Barta's bound for the Heisenberg model on a 7-site fragment of the body-centred cubic lattice

For 7 spins 1/2, H = Σ Sᵢ·Sⱼ over 8 bonds: 1–2, 1–3, 2–6, 2–7, 3–6, 3–7, 4–7, 5–7. Bound the lowest energy E with total Sᶻ = 1/2, and the step from E to the lowest energy with Sᶻ = 3/2.

Bounds are rounded outwards (lower ones down, upper ones up) unless marked “about”. Errors and the step's range come from the printed bounds.

Rotating the sublattice {1,6,7} by π about z (Marshall) makes every exchange element −1/2, so E ≥ min Hψ/ψ for any ψ > 0 on the 35 configurations with 3 spins down. By Lieb–Mattis the ground state has spin (4 − 3)/2 = 1/2, so E is its energy. If a counts antiparallel bonds, ψ = 1 has Hψ/ψ = 2 − a. As a is at most 8 and averages 8×2×3×4/(7×6) = 32/7, −6 ≤ E ≤ −2.571.

Take ψ = tᵃ with t = 1.41. Exchanging an antiparallel bond's spins adds −½t^(the change in a) to the diagonal energy. The worst configuration at each a:
a | configurations | down spins of the worst | Hψ/ψ
8 | 1 | {1,6,7} | −2 − ½(6t⁻³ + 2t⁻⁵) ≥ −3.250
7 | 2 | {2,3,4} | −1.5 − ½(t⁻¹ + 6t⁻³) ≥ −2.925
6 | 1 | {2,3,7} | −1 − ½(2t + 4t⁻¹) ≥ −3.829
5 | 12 | {1,2,7} | −0.5 − ½(t³ + t + 3t⁻¹) ≥ −3.671
4 | 16 | {1,2,4} | −½(t³ + 3t) ≥ −3.517
3 | 2 | {1,2,6} | 0.5 − ½(t⁵ + 2t) ≥ −3.697
2 | 1 | {4,5,7} | 1 − ½(2t³) ≥ −1.804
So E ≥ −3.829.

For comparison, H is the sum of the stars of 2 and 4 bonds around {1,6,7}, with the minima −(2 + 2)/4 and −(4 + 2)/4, so E ≥ −2×1 − 1.5 = −3.5.

The eigenvector certifies −3.25637 ≤ E ≤ −3.25636. Barta's and Rayleigh's bounds, each optimized, with parameters counted after symmetry and errors relative to that upper end:
  tᵃ (1 parameter): −3.829 (18%) and −3.100 (4.8%)
  a factor per bond and site (6 parameters): −3.345 (2.7%) and −3.228 (0.87%)
  + pairs at distance 2 (8 parameters): −3.333 (2.4%) and −3.25579 (0.018%)
  + all pairs (8 parameters): −3.333 (2.4%) and −3.25579 (0.018%)
Rayleigh's best t is about 1.416, and at its unrounded value Barta's bound is about −3.829.

With 2 spins down, such functions give [−2.55101, −2.551]. So by them alone the step lies between −2.55101 + 3.25579 = 0.70478 and −2.551 + 3.333 = 0.782. That sector's eigenvector certifies [−2.55101, −2.55100], and the two eigenvectors narrow the difference to [0.70535, 0.70537].